Local energies for hard-core bosons on a graph of five sites and seven bonds

The bonds ⟨ij⟩ are 1–2, 1–3, 1–4, 2–5, 3–4, 3–5, 4–5. N bosons, at most one to a site, have H = Σ [V nᵢnⱼ − t(bᵢ†bⱼ + bⱼ†bᵢ)]. Enclose the lowest eigenvalue E₀ for
  (a) N = 3; t = 1; V = 4 on 3–4, 6 on 1–2, 2–5 and −1 elsewhere
  (b) N = 3; t = 3 on 3–4 and 1 elsewhere; V = 1 on 1–2, 2–5 and 8 elsewhere
  (c) N = 3; t = 1; V = 2

Bounds are rounded outwards (lower ones down, upper ones up). Percentages come from the rounded numbers as printed.

(a) No off-diagonal element is positive, so by Perron–Frobenius some ground state is nonnegative and has every symmetry. Up to the site permutations (1 5) and (3 4), the amplitudes (with their weights) are ψ₁ on 11100 (4), ψ₂ on 11001 (1), ψ₃ on 10110 (2), ψ₄ on 10101 (2), ψ₅ on 01110 (1). The weight w counts the configurations that share an amplitude. H is symmetric for the squared norm Σ wψ², and ⟨H⟩ = Σ wψ(Hψ)/Σ wψ². On the amplitudes, H acts as
  (Hψ)₁ = 4ψ₁ − ψ₂ − ψ₄ − ψ₅
  (Hψ)₂ = −4ψ₁ + 12ψ₂
  (Hψ)₃ = 2ψ₃ − 2ψ₄ − ψ₅
  (Hψ)₄ = −2ψ₁ − 2ψ₃ − 3ψ₄
  (Hψ)₅ = −4ψ₁ − 2ψ₃ + 4ψ₅
The row sums are 1, 8, −1, −7, −2, so E₀ ≥ −7 (Gershgorin).

For any positive ψ, the lowest level is a weighted average of the entry-by-entry ratios Hψ/ψ, as the overlap of ψ with that nonnegative ground state shows. So the least ratio is a lower bound (Barta), while ⟨H⟩ is an upper bound. ψ = (1, 1, 2, 5, 1) gives Hψ = (−3, 8, −7, −21, −4), with ratios −3, 8, −3.5, −4.2, −4. The least gives E₀ ≥ −21/5 = −4.2, and ⟨H⟩ = (−12 + 8 − 28 − 210 − 4)/(4 + 1 + 8 + 50 + 1) = −123/32 ≤ −3.8437.

ψ = (3, 1, 7, 19, 4) gives Hψ = (−12, 0, −28, −77, −10), with ratios of about −4, 0, −4, −4.05, −2.5. The least gives E₀ ≥ −77/19 ≥ −4.0527, and ⟨H⟩ = (−144 − 392 − 2926 − 40)/(36 + 1 + 98 + 722 + 16) = −3502/873 ≤ −4.0114.

ψ = (11, 3, 26, 72, 12) gives Hψ = (−43, −8, −104, −290, −48), with ratios of about −3.91, −2.67, −4, −4.03, −4. The least gives E₀ ≥ −145/36 ≥ −4.0278, and ⟨H⟩ = (−1892 − 24 − 5408 − 41760 − 576)/(484 + 9 + 1352 + 10368 + 144) ≤ −4.0187.

Hence −4.0278 ≤ E₀ ≤ −4.0187, a gap of 0.45% of the trial energy's depth below the best unsymmetrized configuration (at −2). Numerically (uncertified) E₀ ≈ −4.01897, so the lower bound has 97% of the slack.

(b) Now
  (Hψ)₁ = 6ψ₁ − ψ₂ − ψ₄ − ψ₅
  (Hψ)₂ = −4ψ₁ + 2ψ₂
  (Hψ)₃ = 24ψ₃ − 2ψ₄ − ψ₅
  (Hψ)₄ = −2ψ₁ − 2ψ₃ + 13ψ₄
  (Hψ)₅ = −4ψ₁ − 2ψ₃ + 8ψ₅
The row sums are 3, −2, 21, 9, 2, so E₀ ≥ −2.

ψ = (1, 3, 1, 1, 1) gives Hψ = (1, 2, 21, 9, 2), with ratios of about 1, 0.67, 21, 9, 2. The least gives E₀ ≥ 2/3 ≥ 0.6666, and ⟨H⟩ = (4 + 6 + 42 + 18 + 2)/(4 + 9 + 2 + 2 + 1) = 4.

ψ = (3, 12, 1, 1, 2) gives Hψ = (3, 12, 20, 5, 2), with ratios 1, 1, 20, 5, 1. The least gives E₀ ≥ 1, and ⟨H⟩ = (36 + 144 + 40 + 10 + 4)/(36 + 144 + 2 + 2 + 4) = 117/94 ≤ 1.2447.

ψ = (20, 83, 1, 4, 12) gives Hψ = (21, 86, 4, 10, 14), with ratios of about 1.05, 1.04, 4, 2.5, 1.17. The least gives E₀ ≥ 86/83 ≥ 1.0361, and ⟨H⟩ = (1680 + 7138 + 8 + 80 + 168)/(1600 + 6889 + 2 + 32 + 144) = 9074/8667 ≤ 1.0470.

Hence 1.0361 ≤ E₀ ≤ 1.0470, a gap of 1.1% of the trial energy's depth below the best unsymmetrized configuration (at 2). Numerically E₀ ≈ 1.0460, so the lower bound has 91% of the slack.

(c) Now
  (Hψ)₁ = 3ψ₁ − ψ₂ − ψ₄ − ψ₅
  (Hψ)₂ = −4ψ₁ + 4ψ₂
  (Hψ)₃ = 6ψ₃ − 2ψ₄ − ψ₅
  (Hψ)₄ = −2ψ₁ − 2ψ₃ + 3ψ₄
  (Hψ)₅ = −4ψ₁ − 2ψ₃ + 2ψ₅
The row sums are 0, 0, 3, −1, −4, so E₀ ≥ −4.

ψ = (1, 1, 1, 1, 2) gives Hψ = (−1, 0, 2, −1, −2), with ratios −1, 0, 2, −1, −1. The least gives E₀ ≥ −1, and ⟨H⟩ = (−4 + 4 − 2 − 4)/(4 + 1 + 2 + 2 + 4) = −6/13 ≤ −0.4615.

ψ = (9, 8, 5, 8, 17) gives Hψ = (−6, −4, −3, −4, −12), with ratios of about −0.67, −0.5, −0.6, −0.5, −0.71. The least gives E₀ ≥ −12/17 ≥ −0.7059, and ⟨H⟩ = (−216 − 32 − 30 − 64 − 204)/(324 + 64 + 50 + 128 + 289) = −182/285 ≤ −0.6385.

ψ = (40, 35, 22, 34, 77) gives Hψ = (−26, −20, −13, −22, −50), with ratios of about −0.65, −0.57, −0.59, −0.65, −0.65. The least gives E₀ ≥ −0.65, and ⟨H⟩ = (−4160 − 700 − 572 − 1496 − 3850)/(6400 + 1225 + 968 + 2312 + 5929) = −5389/8417 ≤ −0.6402.

Hence −0.65 ≤ E₀ ≤ −0.6402, a gap of 0.37% of the trial energy's depth below the best unsymmetrized configuration (at 2). Numerically E₀ ≈ −0.64035, so the lower bound has 98% of the slack.